Weighted clusters for a compass–Heisenberg-type model on the bond-decorated triangular lattice, K = (1, 1), J = 1

Spins 1/2 with Pauli matrices σ = (X, Y, Z) sit on the infinite triangular lattice with an extra site on every bond. Its 2D cell has four sites (A, B1, B2, C), and B1(1,0) is B1 shifted by (1,0) cells. Each cell's six bonds form two symmetry classes:
class 1, K₁ = 1: x-bonds A–B1(1,0), A–B2; y-bonds A–B1, A–B2(1,−1) (making a connected net)
class 2, K₂ = 1: x-bond A–C; y-bond A–C(0,−1) (making chains)
H = Σ K σᵞᵢσᵞⱼ + J Σ σᵢ·σⱼ counts each bond once, with J = 1. Here γ is the bond's own axis. Bound the ground-state energy per site, e.

Bounds are rounded outwards (lower ones down, upper ones up). Unless stated otherwise, gaps and percentages come from the printed numbers.

Let k₁, k₂ be the means of ⟨σᵞσᵞ⟩ over each class and c₁, c₂ those of ⟨σ·σ⟩ over each class. Then e = k₁ + 0.5 k₂ + c₁ + 0.5 c₂. A symmetry that permutes the bonds' axes permutes X, Y and Z with them, by a rotation that includes time reversal if the permutation is odd. One bond is diagonal in Bell states, with levels −4, 0, 2, 2. Term by term, e ≥ −(3/2) × 4 = −6.0000.

Any state bounds e from above. These repeat a unit along the given cell vectors, perhaps with commuting or disjoint gates on top, so that interval arithmetic can evaluate them on the infinite lattice.
optimized unit | repeated by | e ≤
four unentangled spins | (1,0) (0,1) | −2.25 + 10⁻⁶
four spins with 6 commuting gates exp(−iθSᶻSᶻ), one a bond, in local axes | (1,0) (0,1) | −2.7253
one 16-site cluster | (2,−2) (1,1) | −2.6352
one 16-site cluster joined by four 4-site gates | (2,−2) (1,1) | −2.7380

For Anderson's cluster bound, spread one cell's total couplings, 4 for k₁, 2 for k₂, 4 for c₁ and 2 for c₂, over the matching terms in a cluster, to make an operator W. Averaged over its symmetry copies, ⟨W⟩ = 4e in the ground state, so e ≥ λ/4 for its lowest eigenvalue λ. The weights can be tuned, and other terms added with weights that cancel over equivalent places, since neither changes that average. These are six of 50 clusters tried with tuned weights, each the best trade-off of bound and simplicity in its size range, except V, picked as a weaker contrast:
I, a class-1 bond with three of its six neighbours: A, B1(1,0), B2(1,−1), C, B1
II, A with its six neighbours: A, C, C(0,−1), B1, B2, B1(1,0), B2(1,−1)
III, a class-1 bond with its six neighbours and one further site: A, B1(1,0), B2(1,−1), C, B2, C(0,−1), A(1,0), B1, A(1,−1)
IV, A with its six neighbours and four further sites: A, B2, B2(1,−1), C(0,−1), C, B1, B1(1,0), A(−1,1), A(0,−1), A(0,1), A(−1,0)
V, C with its two neighbours and eight further sites: C, A, A(0,1), C(0,1), C(0,−1), B2, B1(1,0), B1(0,1), B2(1,0), A(1,0), A(−1,1)
VI, A with its six neighbours and six further sites: A, C, C(0,−1), A(0,1), A(0,−1), B1, B2, B1(1,0), B2(1,−1), A(1,0), A(−1,0), A(1,−1), A(−1,1)

The table has certified lower bounds on e, with the number of free weights in brackets. The gap is from a row's best bound to the best trial state's energy, relative to that energy's magnitude, 2.7380.
cluster | sites | bonds by class | equal weights | tuned weights | added pair terms | added four-site terms | gap | seconds
I | 5 | 3+1 | −3.2075 | −3.2069 (4) | −3.2062 (13) | −3.2062 (19) | 17% | 0.1
II | 7 | 4+2 | −2.8814 | none free | none free | none free | 5.2% | <0.1
III | 9 | 6+2 | −3.2801 | −2.8664 (4) | −2.8565 (19) | not run | 4.3% | 0.7
IV | 11 | 6+4 | −3.5453 | −2.8519 (6) | −2.8316 (39) | not run | 3.4% | 8
V | 11 | 8+4 | −3.2393 | −3.1291 (4) | −3.1244 (10) | not run | 14% | 1
VI | 13 | 8+4 | −3.6545 | −2.8391 (4) | −2.8201 (21) | not run | 3.0% | 18
On VI, tuned weights close 89% of the gap from −3.6545 and added pair terms 2.1%. The 9 sites of III beat the 11 of V by 0.2679.

Number the sites of IV from 1 to 11. Each row's terms share its weight evenly.
for | terms | equal weight | mean in a ground state of that W | tuned weight
k₁ | 1–2, 1–6 | 4/3 | −0.340 | 2.3
k₁ | 1–3, 1–7 | 4/3 | −0.618 | 1.3
k₁ | 2–8, 6–11 | 4/3 | −0.919 | 0.4
k₂ | 1–4, 1–5 | 1 | −0.298 | 1.7
k₂ | 4–9, 5–10 | 1 | −0.934 | 0.3
c₁ | 1–2, 1–6 | 4/3 | −0.811 | 1.9
c₁ | 1–3, 1–7 | 4/3 | −1.661 | 2
c₁ | 2–8, 6–11 | 4/3 | −2.751 | 0.1
c₂ | 1–4, 1–5 | 1 | −0.685 | 1.9
c₂ | 4–9, 5–10 | 1 | −2.796 | 0.1
Equal weights let c₁ be −2.751 on 2–8 but −0.811 on the equivalent 1–2. Tuning gives these two terms the weights 0.050 and 0.95, and both means become −1.327 in a mixture of the tuned W's lowest states. With these rounded weights, interval Cholesky factorization proves W ≥ −11.4082, so e ≥ −2.8521. The table's −2.8519 comes from a separate certificate, with the weights tuned to seven decimals.

That optimum still tells apart operators that the lattice makes equivalent. Added terms equalize the sets (a), (b) and (c) in turn, each the best of up to four tried, using seven of the 33 further free weights.
set | added terms | mean just before its turn | weight
(a) | X₁X₈, Y₁Y₁₁ | 0.368 | −0.5
(a) | X₁X₁₁, Y₁Y₈ | 0.448 | 0.3
(a) | X₈X₁₀, Y₉Y₁₁ | 0.445 | 0.1
(a) | X₉X₁₁, Y₈Y₁₀ | 0.673 | 0.1
(b) | X₁X₉, Y₁Y₁₀ | 0.409 | 0.3
(b) | X₁X₁₀, Y₁Y₉ | 0.363 | −0.5
(b) | X₈X₁₁, Y₈Y₁₁ | 0.557 | 0.2
(c) | X₂X₁₀, Y₆Y₉ | −0.487 | 0
(c) | X₆X₈, Y₂Y₁₁ | −0.453 | 0.2
(c) | X₇X₁₀, Y₃Y₉ | −0.516 | −0.2
The ten earlier weights are now 2.1, 0.9, 1, 1.4, 0.6, 2, 2.1, −0.1, 2, 0. With this rounding, W ≥ −11.3498, so e ≥ −2.8375, a gain of 0.0146. With unrounded weights, the three steps bring 65%, 25% and 10% of the gain. The table's −2.8316 comes from a separate certificate, with all 39 free weights tuned to seven decimals.

The best lower bound is the table's entry for VI with added pair terms, whose certificate isn't printed. So −2.8201 ≤ e ≤ −2.7380, which is 0.4880 to 0.5701 below the unentangled state's −2.25. Diagonalizing 16 sites with periods (2,−1) (0,2) gives an uncertified −2.7878.
uncertified mean | optimum of cluster VI | best trial state | difference × coefficient in e
k₁ | −0.5635 | −0.5417 | 0.0218
k₂ | −0.5638 | −0.5425 | 0.0107
c₁ | −1.3166 | −1.2828 | 0.0338
c₂ | −1.3162 | −1.2846 | 0.0158
The last column adds up to 0.0821, which is cluster VI's gap.

Retuning cluster IV, without added terms, at other values of J gives these bounds, beside its uncertified means:
J | e ≥ | k₁ | k₂ | c₁ | c₂
0.25 | −1.3853 | −0.61 | −0.60 | −1.28 | −1.26
0.5 | −1.8683 | −0.60 | −0.59 | −1.31 | −1.28
0.75 | −2.3585 | −0.59 | −0.58 | −1.32 | −1.29
1.25 | −3.3469 | −0.58 | −0.57 | −1.33 | −1.30
1.5 | −3.8430 | −0.58 | −0.57 | −1.33 | −1.31
2 | −4.8369 | −0.57 | −0.57 | −1.33 | −1.31
Used as a trial state at another J, the original ground state has energy e + (c₁ + 0.5 c₂)(J − 1), which can't be below that row's bound. Since e ≤ −2.7380, J = 2 gives c₁ + 0.5 c₂ ≥ (−4.8369 + 2.7380)/1 ≥ −2.099 and J = 0.25 gives c₁ + 0.5 c₂ ≤ (−1.3853 + 2.7380)/(−0.75) ≤ −1.803.